Bosons with three-body repulsion on the edge-centred honeycomb lattice at filling 1/2

Each site of the infinite edge-centred honeycomb lattice (A sites at the corners of hexagons and B sites on their edges) holds any number of bosons, n = b†b. An A site (2/5 of all) has 3 neighbours, and a B site has 2 neighbours.
H = −Σ_⟨ij⟩ K_ij + Σ u_i, with K_ij = b_i†b_j + h.c. and u = −½n(n − 1) + (5/3)n(n − 1)(n − 2).
Bound e, the lowest energy per site at mean density ⟨n⟩ = 1/2.

Bounds and percentage ranges are rounded outwards (lower ends down, upper ends up), and the tail's coefficients down. Gaps and other percentages come from the printed numbers.

Anderson's bound writes H as a sum of overlapping cluster Hamiltonians h, each at least its lowest level. A chemical potential handles the density: replacing u by v = u + 2.71n shifts e by 1.355. Each h conserves N = Σ n, so small N can be diagonalized (levels at or near the minimum are rounded down, to certified floors). For the tail of large N, h is bounded by a sum of one-site floors, since ±K_ij ≤ n_i + n_j.
A bond, from A to B, has h = −K₁₂ + (1/3)v₁ + ½v₂. On |0, 2⟩, |1, 1⟩, |2, 0⟩ it is [2.21, −√2, 0; −√2, 271/120, −√2; 0, −√2, 221/150]. For N = 0…4 the lowest levels are 0, 0.104, −0.0018, 0.42, 1.496. For whole n the floor is (5/9)n³ − (11/6)n² + 1.1811n ≥ 3n − 6.9567 on A and (5/6)n³ − 2.75n² + 2.2716n ≥ 3n − 5.7902 on B, so h ≥ 3N − 12.7469, which is at least 2.2531 from N = 5 on. So e ≥ −1.355 + 1.2 × (−0.0018) ≥ −1.358.

For the star of bonds around an A site, let h be u + 2.61n at the centre, plus the mean of 1.5u + 3.915n − 3K over its 3 neighbours. For N = 0…3 the lowest levels are 0, 0.107, 0.005, 0.095, and none is below 0.377 from there to N = 8. For whole n the floor is (5/3)n³ − 5.5n² + 3.4433n ≥ 5n − 11.781 on the centre and (5/6)n³ − 2.75n² + 2.2216n ≥ 5n − 10.5852 on each of 3 tips, so h ≥ 5N − 43.5366, which is at least 1.4634 from N = 9 on. The stars add up to H with u replaced by u + 2.61n, so e ≥ −1.305 + 0.4 × 0 ≥ −1.305.

Trial states bound e from above. The best Gutzwiller product of one-site states that was found has probabilities P(0), P(1), … ≈ 0.523, 0.350, 0.121, 0.006, <0.001, … with |⟨b⟩| = 0.77 on A, and 0.647, 0.281, 0.070, 0.002, <0.001, … with |⟨b⟩| = 0.65 on B. From its unrounded amplitudes, on-site energy −0.064 and hopping −1.187 give e ≤ −1.251. Products of clusters of 2 and 1 sites, holding 1/3 of the bonds, give −1.254. Those of 4 and 2 sites, holding 7/12 of the bonds, give −1.257.

In the table, a cluster's bonds first have equal weights within a class, each with its share of its ends. Then each u, n and bond gets its own weight. The chemical potential is optimized for every entry. Sectors up to the listed N (lower for a row's smaller clusters) are certified one by one, on symmetric states, which hold the lowest level by Perron–Frobenius. A double star is a bond and every bond that touches it. A ball of radius 2 has the sites within two steps of one, and their bonds. Gaps from the reweighted bounds to −1.257 are relative to T = 1.19, the size of the hopping energy in the cluster product.
clusters | sites | N ≤ | states in the largest sector | e ≥ (equal) | e ≥ (reweighted) | gap | seconds
bonds | 2 | 24 | 25 | −1.357 | −1.357 | 8.4% | 0.09
stars | 4, 3 | 10 | 67 | −1.308 | −1.304 | 3.9% | 0.2
double stars | 5 | 13 | 1344 | −1.287 | −1.286 | 2.4% | 0.6
balls of radius 2 | 7, 7 | 17 | 17739 | −1.281 | −1.279 | 1.8% | 9

Once averaged over the lattice's symmetries, a state has the same ⟨n⟩, ⟨u⟩ and ⟨K⟩ throughout each class, and reweighting exploits that. The optimum of the equally weighted balls of radius 2 has these uncertified averages (leaving out a cluster whose bonds' best weights are nearly 0, where any missing share lies):
part | averages | its best share of the class's u or K
α: 1 A site of degree 3 | ⟨n⟩ = 0.64, ⟨u⟩ = −0.101 | 0.69
β: 3 B sites of degree 2 | ⟨n⟩ = 0.44, ⟨u⟩ = −0.060 | 0.99
γ: 3 A sites of degree 1 | ⟨n⟩ = 0.68, ⟨u⟩ = −0.125 | 0.30
3 bonds α–β | ⟨K⟩ = 1.04 | 0.69
3 bonds β–γ | ⟨K⟩ = 1.08 | 0.31
After reweighting, ⟨u⟩ = −0.101 on A sites, ⟨u⟩ = −0.055 on B sites and ⟨K⟩ = 1.00 on bonds. Leaving the weights of n, of u or of the bonds unoptimized gives −1.280, −1.280 or −1.280. With all weights free, also making equivalent sites agree on every P(n) up to n = 4 adds nothing visible. Thus −1.279 ≤ e ≤ −1.257, and the Gutzwiller bound is too high by 0.50% to 2.4% of T.

With the hopping scaled by s, using reweighted double stars:
s | e ≥ | Gutzwiller e ≤ | its largest |⟨b⟩|
1/4 | −0.406 | −0.385 | 0.73
1/2 | −0.687 | −0.664 | 0.75
3/4 | −0.985 | −0.955 | 0.76
5/4 | −1.589 | −1.549 | 0.77
3/2 | −1.893 | −1.848 | 0.77
2 | −2.502 | −2.449 | 0.77
As e is concave in s, the true hopping energy at s = 1 is at least (−2.502 + 1.257)/1 = −1.245 and at most (−1.257 + 0.687)/0.5 = −1.14.